Beyond T2 with three-electron density matrices: cytosine (C₄H₅N₃O), (6e, 6o)

The model geometry is planar Cs, with these bond lengths in Å: C1–N1 1.35; C1–C2 1.43; C1–N3 1.31; C2–C3 1.36; C3–N2 1.34; C4–N2 1.43; C4–O 1.21; C4–N3 1.35; N1–H1 1.00; N1–H2 1.00; C2–H3 1.08; C3–H4 1.08; N2–H5 1.01. Angles: C2–C1–N1 120°, N3–C1–N1 117°, C3–C2–C1 116°, C4–N3–C1 122°, O–C4–N3 126°, H1–N1–C1 122°, H2–N1–C1 118°, H3–C2–C1 121°, H4–C3–C2 123°, H5–N2–C3 121°. Dihedral: C2–C1–N1–H1 0°. H is the Coulomb Hamiltonian of 6 electrons in the 6 natural orbitals of a ¹A′ CASSCF/6-31G solution, with 26 inner orbitals (22 a′, 4 a″) kept full. This finite model is defined by its integrals in double precision, and its lower bounds say nothing about the continuum.

Orbitals (Cs labels; main atomic weights):
1 (a′): σ(C1–C2); C1 2p 32%, C2 2s 23%, C2 2p 23%
2 (a′): σ(C2–C3); C2 2p 45%, C3 2p 32%
3 (a″): π(C2–C3); C2 2p 57%, C3 2p 34%
4 (a″): π*(C2–C3); C3 2p 51%, C2 2p 38%
5 (a′): σ*(C2–C3); C2 2p 25%, C2 2s 24%, C3 2p 24%
6 (a′): σ*(C1–C2); C2 2p 34%, C1 2p 24%, C1 2s 21%

The determinant Φ with occupations |222000⟩ lies at −392.4331 hartree. E is H's lowest singlet eigenvalue, in millihartree (mEh) from there, and −E will be called the correlation energy. How much of the gap that the two-electron conditions leave do the four three-electron conditions close, and which of them matter?

Energy bounds are rounded outwards (lower ones down, upper ones up). The gaps and percentages that follow come from the printed numbers.

⟨H⟩ is linear in the one- and two-electron density matrices (the moments), so its minimum under conditions that every state obeys is a lower bound, here certified in interval arithmetic. The minimizing moments are called the optimum. With annihilators a, occupations n = a†a and their total N, ⟨B†B⟩ ≥ 0 for any linear combination B of monomials aa (D), a†a† (Q) or a†a (G). For aaa (T1) or a†aa (T2), the three-electron terms cancel in ⟨B†B + BB†⟩ ≥ 0. The moments are spin-invariant, and obey the sum rules ⟨X(N − 6)⟩ = ⟨XS_z⟩ = 0 for X = 1 or a†a.

Full CI (95 ¹A′ functions) gives a state Ψ with the leading weights |222000⟩ 0.958, |220200⟩ 0.020, |211110⟩ 0.0082, |022002⟩ 0.0031, |202020⟩ 0.0027, |112002⟩ 0.0016. Ψ proves E ≤ −67.1069 and is numerically exact, so a lower bound's gap to that is its own slack. With two-electron moments alone:
conditions | E ≥ | gap | gap over −E | seconds
DQG | −71.01 | 3.9031 | 5.8% | 0.2
DQG+T1 | −68.046 | 0.9391 | 1.4% | 0.3
DQG+T1+T2 | −67.2492 | 0.1423 | 0.21% | 1.0

T1 and T2 each ask only that a sum of two squares be positive. With three-electron moments as further unknowns, each square can be held positive alone: ⟨B†B⟩ ≥ 0 for B of type aaa (D3) and a†a†a† (Q3), which add up to T1, and a†aa (E3) and a†a†a (F3), which add up to T2. The sum rules, now also with X = a†a†aa, tie the 20 electron triples to the 15 pairs. The unknowns grow from 204 to 1,579, and the new conditions are matrices of these sizes, by spatial symmetry.
operators | a′ | a″
D3, Q3, spin 1/2 | 36 | 34
D3, Q3, spin 3/2 | 8 | 12
E3, F3, spin 1/2 | 112 | 104
E3, F3, spin 3/2 | 44 | 46

Each line below adds some of them to DQG+T1+T2. An eigenvalue is the least value of a condition's mean square over B with coefficients of norm 1, and the last column has those below −10⁻⁵ of the conditions left out, at the optimum found. That optimum is uncertified. Its three-electron moments do not enter ⟨H⟩ and need not be unique, so one violated inequality can sometimes be mended at no cost, even where the whole condition cannot.
added | E ≥ | gap over −E | share of the DQG+T1+T2 gap closed | seconds | eigenvalues
D3 and Q3 | −67.2492 | 0.21% | 0% | 11 | E3 −0.0014, F3 −0.0015
E3 | −67.1177 | 0.016% | 92% | 9.6 | Q3 −0.00009, F3 −0.00013
F3 | −67.1174 | 0.016% | 93% | 10 | D3 −0.00013, E3 −0.00019
E3 and F3 | −67.1087 | 0.0027% | 99% | 12 | –
all four | −67.1087 | 0.0027% | 99% | 12 | –

With D3 and Q3, the optimum violates F3, for example on orbitals 1 [σ(C1–C2)], 2 [σ(C2–C3)], 3 [π(C2–C3)], 4 [π*(C2–C3)] and 6 [σ*(C1–C2)]. Take B₁ = a†₄↑a†₆↑a₃↓, B₂ = a†₂↑a†₄↑a₄↓ and B₃ = a†₁↑a†₄↑a₄↓.
rounded mean of | Ψ | optimum
B₁†B₁ = n₃↓(1−n₄↑)(1−n₆↑) = n₃↓ − n₃↓n₄↑ − n₃↓n₆↑ + n₃↓n₄↑n₆↑ | 0.962460 | 0.962341
B₂†B₂ = (1−n₂↑)(1−n₄↑)n₄↓ | 0.002851 | 0.002974
B₃†B₃ = (1−n₁↑)(1−n₄↑)n₄↓ | 0.000881 | 0.000867
B₁†B₂ = −(1−n₄↑)a†₂↑a†₃↓a₆↑a₄↓ | 0.012857 | 0.013040
B₁†B₃ = −(1−n₄↑)a†₁↑a†₃↓a₆↑a₄↓ | −0.021751 | −0.022113
B₂†B₃ = −(1−n₄↑)n₄↓a†₁↑a₂↑ | 0.000679 | 0.000746
For B = B₁ − 12B₂ + 32B₃, the last column gives ⟨B†B⟩ = 0.962341 + 144×0.002974 + 1024×0.000867 − 24×0.013040 − 64×0.022113 − 768×0.000746 = −0.022715, against 0.053044 in Ψ. T2 lets this pass, because the optimum's ⟨BB†⟩ is about 6.1, which makes up for it. Imposing this 3×3 block alone gains next to nothing.

The optima can be compared with Ψ. In this selection, n with no arrow counts both spins, and S is an orbital's spin.
rounded mean of | Ψ | all four | DQG+T1+T2 | DQG
n₁ | 1.987 | 1.987 | 1.987 | 1.985
n₂ | 1.981 | 1.981 | 1.981 | 1.980
n₃ | 1.947 | 1.947 | 1.947 | 1.942
n₄ | 0.053 | 0.053 | 0.053 | 0.058
n₅ | 0.018 | 0.018 | 0.019 | 0.019
n₆ | 0.014 | 0.014 | 0.014 | 0.016
a†₄↑a†₄↓a₃↓a₃↑ | −0.140 | −0.140 | −0.140 | −0.145
a†₆↑a†₆↓a₁↓a₁↑ | −0.057 | −0.057 | −0.057 | −0.063
a†₅↑a†₅↓a₂↓a₂↑ | −0.053 | −0.053 | −0.054 | −0.057
S₃·S₄ | −0.006 | −0.006 | −0.006 | −0.005
S₂·S₅ | −0.005 | −0.005 | −0.005 | −0.006

So −67.1087 ≤ E ≤ −67.1069. The three-electron conditions divide the gap by about 0.1423/0.0018 = 79, for 12 times the run time.